Anisotropic chiral two-photon Rabi model with a Kerr term: bounds on ⟨b†b⟩

A doublet (σz = ±1, σ₊ = σ₋† = |↑⟩⟨↓|) couples to untruncated oscillators a and b. In units of a's quantum,
H = a†a + 0.5b†b + 0.1σz + 0.05a†²a² + 0.25(a²σ₊ + a†²σ₋) + 0.2(b†²σ₊ + b²σ₋).
Enclose ⟨b†b⟩ in the lowest of the states that H connects to |0,0,↓⟩ (no quanta in a, none in b).

Bounds are rounded outwards (lower ones down, upper ones up), and pivots are rounded down. Widths come from the printed numbers.

a²σ₊ annihilates |0,0,↓⟩, and b†²σ₊ and a†²σ₋ alternately generate |0,0,↓⟩, |0,2,↑⟩, |2,2,↓⟩, |2,4,↑⟩, |4,4,↓⟩, …. In this chain d(n) = ⟨n|H|n⟩ and β(n) = ⟨n−1|H|n⟩², counting sites from 0.
|2j,2j,↓⟩: d(2j) = 2j + 0.5(2j) − 0.1 + 0.05(2j)(2j−1) = 0.2j² + 2.9j − 0.1, β(2j) = 0.0625(2j)(2j−1).
|2j,2j+2,↑⟩: d(2j+1) = 2j + 0.5(2j+2) + 0.1 + 0.05(2j)(2j−1) = 0.2j² + 2.9j + 1.1, β(2j+1) = 0.04(2j+2)(2j+1).
Thus d = −0.1, 1.1, 3, 4.2, 6.5, 7.7, 10.4, 11.6, … and β = 0, 0.08, 0.125, 0.48, 0.75, 1.2, 1.875, 2.24, ….

The lowest state is a trial state for H + εb†b, whose lowest level therefore obeys E(ε) ≤ E(0) + ε⟨b†b⟩. So E(0) is needed from above, and E(±ε) from below. The state ψ = (100, −23, 3) has Σψ² = 10538 and Σdψ² = −1000 + 581.9 + 27 = −391.1, and the links subtract 2(2300√0.08 + 69√0.125) ≥ 1349.8, so ⟨H⟩ ≤ (−391.1 − 1349.8)/10538 ≤ −0.1652. Its own value of b†b, (1058 + 18)/10538 ≈ 0.102, is no bound.

For ε = 0.05, d(2j) = 0.2j² + 3j − 0.1 and d(2j+1) = 0.2j² + 3j + 1.2. For any weight q > 0, a link can lower the energy by at most qψ(n)² + (β/q)ψ(n−1)², by a completed square. So H ≥ diag R, with R(n) = d(n) − q(n) − β(n+1)/q(n+1) and q(0) = 0. The weights q(2j) = 2j and q(2j+1) = 2j+2 give
R(2j) = 0.2j² + 3j − 0.1 − 2j − 0.04(2j+1) = 0.2j² + 0.92j − 0.14,
R(2j+1) = 0.2j² + 3j + 1.2 − (2j+2) − 0.0625(2j+1) = 0.2j² + 0.875j − 0.8625.
Beyond site 3, R(n) ≥ R(5) = 1.6875 ≥ x = −0.1607, so there the pivots of H − x, eliminated inwards by p(n) = d(n) − x − β(n+1)/p(n+1), are at least q(n). From q(4) = 4, rounding down:
p(3): 4.5607 − 0.75/4 → 4.3732
p(2): 3.2607 − 0.48/4.3732 → 3.1509
p(1): 1.3607 − 0.125/3.1509 → 1.321
p(0): 0.0607 − 0.08/1.321 → 0.0001
All are positive, so E(0.05) ≥ −0.1607.

For ε = −0.05, d(2j) = 0.2j² + 2.8j − 0.1 and d(2j+1) = 0.2j² + 2.8j + 1. The same q gives R(2j) = 0.2j² + 0.72j − 0.14 and R(2j+1) = 0.2j² + 0.675j − 1.0625. Beyond site 3, R(n) ≥ R(5) = 1.0875 ≥ x = −0.171, and from q(4) = 4:
p(3): 4.171 − 0.75/4 → 3.9835
p(2): 3.071 − 0.48/3.9835 → 2.9505
p(1): 1.171 − 0.125/2.9505 → 1.1286
p(0): 0.071 − 0.08/1.1286 → 0.0001
So E(−0.05) ≥ −0.171.

Hence ⟨b†b⟩ ≥ (−0.1607 + 0.1652)/0.05 = 0.09 and ⟨b†b⟩ ≤ (−0.1652 + 0.171)/0.05 = 0.116. With more digits in the energies, and ⟨b†b⟩ ≈ 0.103 as the scale:
last site kept | ε | lower | upper | width/⟨b†b⟩
1 | ±0.1 | 0.05 | 2.25 | 21
1 | ±0.01 | −0.21 | 0.42 | 6.1
1 | ±0.001 | −3.02 | 3.23 | 61
3 | ±0.1 | 0.089 | 0.121 | 0.31
3 | ±0.01 | 0.1008 | 0.1046 | 0.037
3 | ±0.001 | 0.0991 | 0.1062 | 0.069
6 | ±0.1 | 0.089 | 0.121 | 0.31
6 | ±0.01 | 0.1011 | 0.1043 | 0.031
6 | ±0.001 | 0.10252 | 0.10284 | 0.0031

The curvature −E″(0) ≈ 0.31 adds about 0.31|ε| to the width at small ε, while errors in the energies are divided by |ε|. From the row with last site 6 and ε = ±0.001, 0.10252 ≤ ⟨b†b⟩ ≤ 0.10284.